Counting the bound states of the Gaussian well

In the continuum in three dimensions, H = −∇² + V(r) (ħ = 1, mass ½), with V(r) = −60e^(−r²). For E = 0, −10 and −27, limit the number N(ℓ) of levels below E with angular momentum ℓ, and the total Σ(2ℓ + 1)N(ℓ).

Limits and their constants are rounded outwards to the digits shown (lower ones down, upper ones up), before being turned into whole counts. The tables' limits and the percentages come from the printed numbers.

In t = ln r, N(ℓ) counts the levels of −d²/dt² − q below −λ², where λ = ℓ + ½ and q = r²(E − V). At E = 0, q = 60r²e^(−r²), which peaks at r ≈ 1.0. As q ≤ 22.08 ≤ 5.5², only ℓ ≤ 4 can count (Hardy). Each nodal interval needs its own share of ∫q₊^p dt, where q₊ = max(q, 0) (Bargmann for p = 1, otherwise Glaser–Martin–Grosse–Thirring):
∫q₊ dt = 30, times 1/2, gives N ≤ 15.00/λ
∫q₊² dt = 450, times 3/16, gives N ≤ 84.38/λ³
∫q₊⁴ dt = 151875, times 945/8192, gives N ≤ 17520/λ⁷
∫√q₊ dt = √30 √π ≈ 9.7081, times 2/π, gives N ≤ 6.19, as V is monotonic (Calogero–Cohn)
Solvable wells in t, with y ∝ r^b, give both limits. Morse's c + A(2y − y²) has ⌈(√A − √(λ² − c))/|b| − ½⌉ levels. Pöschl and Teller's c + Ay/(1 + y)² has ⌈(√(A + b²/4) − 2√(λ² − c))/b − ½⌉ levels. A negative count means none. Interval arithmetic proves:
(a) Aimed at ℓ = 3, y = r^(2/3) allows q ≥ −55.59 + 77(2y − y²), so N ≥ ⌈12.662 − 3√(λ² + 55.59)/2⌉.
(b) Aimed at ℓ = 0, y = (r/1.1)^(3/2) allows q ≥ −0.83 + 21(2y − y²), so N ≥ ⌈2.555 − 2√(λ² + 0.83)/3⌉.
(c) Aimed at ℓ = 3, y = (r/0.97)³ allows q ≤ 4.29 + 72y/(1 + y)², so N ≤ ⌈2.373 − 2√(λ² − 4.29)/3⌉ for λ² > 4.29.
(d) Aimed at ℓ = 0, y = (r/0.85)^(5/2) allows q ≤ 0.13 + 100y/(1 + y)², so N ≤ ⌈3.532 − 4√(λ² − 0.13)/5⌉.
The table has the three integral limits that depend on λ, which are to be rounded down, and the lettered ones, which are to be rounded up. Then come the range that all the limits prove, Calogero and Cohn's included, and the true N from a validated node count.
ℓ | p=1 | p=2 | p=4 | (a) | (b) | (c) | (d) | proved | N
0 | 30.0 | 676 | 2250000 | 1.45 | 1.86 | none | 3.26 | 2–4 | 3
1 | 10.0 | 25.1 | 1030 | 1.25 | 1.38 | none | 2.37 | 2–3 | 2
2 | 6.00 | 5.41 | 28.8 | 0.86 | 0.78 | 1.44 | 1.56 | 1–2 | 2
3 | 4.29 | 1.97 | 2.73 | 0.30 | 0.14 | 0.50 | 0.75 | 1 | 1
4 | 3.34 | 0.93 | 0.47 | −0.41 | −0.51 | −0.29 | −0.05 | 0 | 0
The total, 26, is bracketed by 2 + 6 + 5 + 7 = 20 and 4 + 9 + 10 + 7 = 30. For ℓ ≤ 4, Bargmann alone allows 145, and all the integrals 56. Numerically, as λ rises from ½, N drops at λ ≈ 1.105, 2.591 and 4.029. These have Σλ ≈ 7.725 and Σλ³ ≈ 84.145, which are 52% and 99.7% of their Lieb–Thirring limits, 15.00 and 84.38.

At E = −10, q = 60r²e^(−r²) − 10r², which peaks at r ≈ 0.82 and vanishes at 1.34. As q ≤ 13.88 ≤ 4.5², only ℓ ≤ 3 can count. The integrals are about 16.041, 152.14, 20395 and 6.5420, so N ≤ 8.021/λ, 28.53/λ³, 2353/λ⁷ and 4.17.
(a) Aimed at ℓ = 2, y = (r/0.82)^(5/4) allows q ≥ −6.57 + 20(2y − y²), so N ≥ ⌈3.077 − 4√(λ² + 6.57)/5⌉.
(b) Aimed at ℓ = 0, y = (r/0.82)^(3/2) allows q ≥ −1.12 + 13(2y − y²), so N ≥ ⌈1.903 − 2√(λ² + 1.12)/3⌉.
(c) Aimed at ℓ = 2, y = (r/0.77)⁴ allows q ≤ 3.83 + 44y/(1 + y)², so N ≤ ⌈1.233 − √(λ² − 3.83)/2⌉ for λ² > 3.83.
(d) Aimed at ℓ = 0, y = (r/0.7)^(5/2) allows q ≤ 0.06 + 60y/(1 + y)², so N ≤ ⌈2.639 − 4√(λ² − 0.06)/5⌉.
ℓ | p=1 | p=2 | p=4 | (a) | (b) | (c) | (d) | proved | N
0 | 16.1 | 229 | 302000 | 0.98 | 1.12 | none | 2.30 | 2–3 | 2
1 | 5.35 | 8.46 | 138 | 0.70 | 0.67 | none | 1.46 | 1–2 | 1
2 | 3.21 | 1.83 | 3.86 | 0.21 | 0.09 | 0.46 | 0.65 | 1 | 1
3 | 2.30 | 0.67 | 0.37 | −0.40 | −0.54 | −0.21 | −0.15 | 0 | 0
The total, 10, is bracketed by 2 + 3 + 5 = 10 and 3 + 6 + 5 = 14.

At E = −27, q = 60r²e^(−r²) − 27r², which peaks at r ≈ 0.60 and vanishes at 0.894. As q ≤ 5.36 ≤ 2.5², only ℓ ≤ 1 can count. The integrals are about 5.7201, 20.6643, 409.01 and 3.8220, so N ≤ 2.861/λ, 3.8746/λ³, 47.19/λ⁷ and 2.44.
(a) Aimed at ℓ = 0, y = (r/0.6)² allows q ≥ 5.3(2y − y²), so N ≥ ⌈0.651 − λ/2⌉.
(b) Aimed at ℓ = 1, y = (r/0.55)⁴ allows q ≤ 1.15 + 18.4y/(1 + y)², so N ≤ ⌈0.684 − √(λ² − 1.15)/2⌉ for λ² > 1.15.
(c) Aimed at ℓ = 0, y = (r/0.5)³ allows q ≤ 0.15 + 24y/(1 + y)², so N ≤ ⌈1.208 − 2√(λ² − 0.15)/3⌉.
ℓ | p=1 | p=2 | p=4 | (a) | (b) | (c) | proved | N
0 | 5.73 | 30.997 | 6050 | 0.40 | none | 0.998 | 1 | 1
1 | 1.91 | 1.15 | 2.77 | −0.10 | 0.16 | 0.25 | 0–1 | 0
The total, 1, is bracketed by 1 and 1 + 3 = 4.